Local energies of the spin-1 Ising branched chain with a field along x

Each cell n ∈ ℤ has spins aₙ, bₙ and cₙ of length 1 (ħ = 1), and

H = Σₙ [aᶻₙcᶻₙ + cᶻₙaᶻₙ₊₁ + aᶻₙbᶻₙ − aˣₙ − bˣₙ − cˣₙ].

Bound the ground-state energy per cell, e, by Barta's inequality with Jastrow functions.

Bounds are rounded outwards (lower ones down, upper ones and ⟨H⟩ up). Gaps come from the printed bounds.

No off-diagonal element in the z basis is positive. The ground state is then nonnegative, so for any ψ > 0, e is an average of the local energy Hψ/ψ per cell over configurations, and at least its minimum. For spins of length s and z component m, put ψ = φ Π √binomial(2s, s + m). A step from m to m ± 1 then contributes s ∓ m in place of a square root. A pattern lists the sites in the order a₁, b₁, c₁, a₂, … and repeats. In patterns, +, 0 and − are m = 1, 0 and −1.

For φ = 1 the local energy is 0 on +++, −2 on ++0, −4 on ++−, −1 on +0+, −5 on +0− and −6 on +−−, and a search of all patterns finds nothing lower than −6.

For φ = Πₙ u^((aᶻₙ)² + (bᶻₙ)² + (cᶻₙ)²), lowering aᶻₙ multiplies φ by u^(−2aᶻₙ + 1); lowering bᶻₙ, by u^(−2bᶻₙ + 1); lowering cᶻₙ, by u^(−2cᶻₙ + 1) (with the values before the move).

pattern | local energy | at u = 8/5
+++ | 3 − 3u⁻¹ | 1.1250
++0 | 1 − 2u⁻¹ − u | −1.8500
++− | −1 − 3u⁻¹ | −2.8750
+0+ | 2 − 2u⁻¹ − u | −0.8500
+0− | −2 − 2u⁻¹ − u | −4.8500
+−− | −3 − 3u⁻¹ | −4.8750
000 | −3u | −4.8000

Each piece of the local energy depends on at most three consecutive spins, so a configuration is a path through overlapping words, and the lowest is a cycle. The table shows a few, including the lowest from a search of them all, the pattern +−−, so e ≥ −4.875.

A matrix-product state of bond dimension 16 gives e ≤ −3.856. Each row below optimizes one factor for every product of z components of its type and of even degree. Distances count places in the order above. The factors printed above were simplified, so a row of the same type can do better. A gap is the distance to −3.856 as a fraction of |e| ≈ 3.856.

products | factors | e ≥ | gap | some lowest patterns | ⟨H⟩ in ψ | time
one site | 3 | −4.855 | 26% | 000, −++ | −2.683 | 0.01 s
pairs, distance ≤ 1 | 6 | −4.163 | 8.0% | +0−, −++, +0−0−0 | −3.244 | 0.03 s
pairs, distance ≤ 2 | 9 | −3.990 | 3.5% | +0−, +−0, 0++ | −3.574 | 0.06 s
pairs, distance ≤ 3 | 12 | −3.970 | 3.0% | +0−, −++, −0+ | −3.621 | 0.2 s
pairs, distance ≤ 4 | 15 | −3.964 | 2.8% | +0−, −++, −0+ | not computed | 1 s
degree ≤ 4, distance ≤ 1 | 9 | −4.125 | 7.0% | +0−, 000, −++ | −3.282 | 0.03 s
degree ≤ 4, distance ≤ 2 | 24 | −3.915 | 1.5% | +++, ++−, +00 | −3.674 | 0.8 s

So local energies and that state give −3.915 ≤ e ≤ −3.856. The lower bound comes from the optimized factors of the row “degree ≤ 4, distance ≤ 2”, by a separate certificate that is not printed. For comparison, locally translation-invariant density matrices on four spins give e ≥ −3.873 (0.06 s), a gap of 0.017, which is 3.5 times narrower than the 0.059 of local energies. Altogether, with those density matrices, −3.873 ≤ e ≤ −3.856.